Random isotopes in a harmonic four-dimensional hypercubic lattice: the zero-point energy

Atoms of mass 1 on the infinite four-dimensional hypercubic lattice have one displacement x each. A site has 8 neighbours. A bond costs ½K(x_i − x_j)², with K = 1. Independently, with probability 3/4, each atom has its mass multiplied by 1/2.
Bound the quantum ground-state energy per atom, e, with ħ = 1.

Bounds and ranges, including those in percent, are rounded outwards (lower ends down, upper ends up). Gaps and other percentages come from the printed bounds.

Let ξ = 1 or 2 be the factor on an atom's inverse mass, so that ξ_k = ⟨ξᵏ⟩ = 7/4, 13/4, 25/4, 49/4, 97/4. With D the force-constant matrix in mass-weighted coordinates, e = ½ tr √D per atom. This is 1.388655 to 1.388855 if every ξ = 1, and 1.963855 to 1.964137 if every ξ = 2. It is jointly concave in the ξ's and, as a trace norm, jointly convex in their square roots. By Jensen's inequality, the uniform crystal with ξ = 7/4 gives e ≤ 1.83729, and that with ξ = 1.717 ≤ ⟨√ξ⟩² gives e ≥ 1.81961. The latter is also the energy of two pure domains, up to rounding, and in that form e ≥ 1/4 × 1.388655 + 3/4 × 1.963855 ≥ 1.82005.

At most μ₀ = 1 mode per atom can have ω > 0. The moments μ_k = tr Dᵏ per atom are sums over closed walks on the atoms. Staying has the weight 8/m, and stepping along a bond −K/m. Using one atom j times brings a factor ξ_j:
μ₁ = 8ξ₁ = 14
μ₂ = 64ξ₂ + 8ξ₁² = 465/2
μ₃ = 512ξ₃ + 192ξ₁ξ₂ = 4292
μ₄ = 4096ξ₄ + 2048ξ₁ξ₃ + 1032ξ₂² + 112ξ₁²ξ₂ + 48ξ₁⁴ = 1360663/16
μ₅ = 32768ξ₅ + 20480ξ₁ξ₄ + 20800ξ₂ξ₃ + 2240ξ₁²ξ₃ + 2240ξ₁ξ₂² + 1920ξ₁³ξ₂ = 3547773/2

Now 2e sums ω over the modes, and μ_k sums ω²ᵏ. By Hölder's inequality, e ≤ ½√(μ₀μ₁) ≤ 1.8709 and e ≥ ½√(μ₁³/μ₂) ≥ 1.7177. Polynomials that are nonnegative for ω ≥ 0 and have no odd power beyond ω, summed over the modes, do better:
(ω − 3)²(ω − 5)²(ω² + 16ω + 79) = ω⁶ − 83ω⁴ + 3811ω² − 15360ω + 17775 ≥ 0, so 30720e ≤ 17775μ₀ + 3811μ₁ − 83μ₂ + μ₃, or e ≤ 1.8270.
ω(ω − 4)⁴(ω³ + 16ω² + 92.8ω + 204.8) = ω⁸ − 67.2ω⁶ + 1792ω⁴ − 28672ω² + 52428.8ω ≥ 0, so 104857.6e ≥ 28672μ₁ − 1792μ₂ + 67.2μ₃ − μ₄, or e ≥ 1.7943.

Such polynomials with n double roots need the moments up to μ_2n, and the best roots are Gauss nodes. The moments are exact, from an expansion in the fluctuations of ξ with the listed number of terms.
n | μ_2n/μ_(2n−1) | terms | e ≥ | e ≤ | gap/upper bound | seconds from n − 1 to n
2 | 19.8 | 474 | 1.8019 | 1.8253 | 1.3% | 0.004
3 | 21.7 | 5416 | 1.8160 | 1.8217 | 0.31% | 0.01
4 | 23.0 | 58374 | 1.81906 | 1.82098 | 0.11% | 0.1
5 | 24.0 | 615730 | 1.81996 | 1.82078 | 0.045% | 2
The moments haven't caught up with the lower bound from uniform crystals, and 1.82005 ≤ e ≤ 1.82078.

The random mixture lies at most 0.040% above two pure domains. At other probabilities, with n = 4 or the domains for the lower bound:
probability | μ₁ | μ₂ | e ≥ | e ≤ | excess over domains
0.1 | 8.8 | 92.88 | 1.44617 (domains) | 1.44684 | at most 0.046%
0.25 | 10 | 124.5 | 1.53245 (domains) | 1.53336 | at most 0.060%
0.5 | 12 | 178 | 1.67625 (domains) | 1.67731 | at most 0.063%
0.9 | 15.2 | 265.68 | 1.90633 (domains) | 1.90703 | at most 0.037%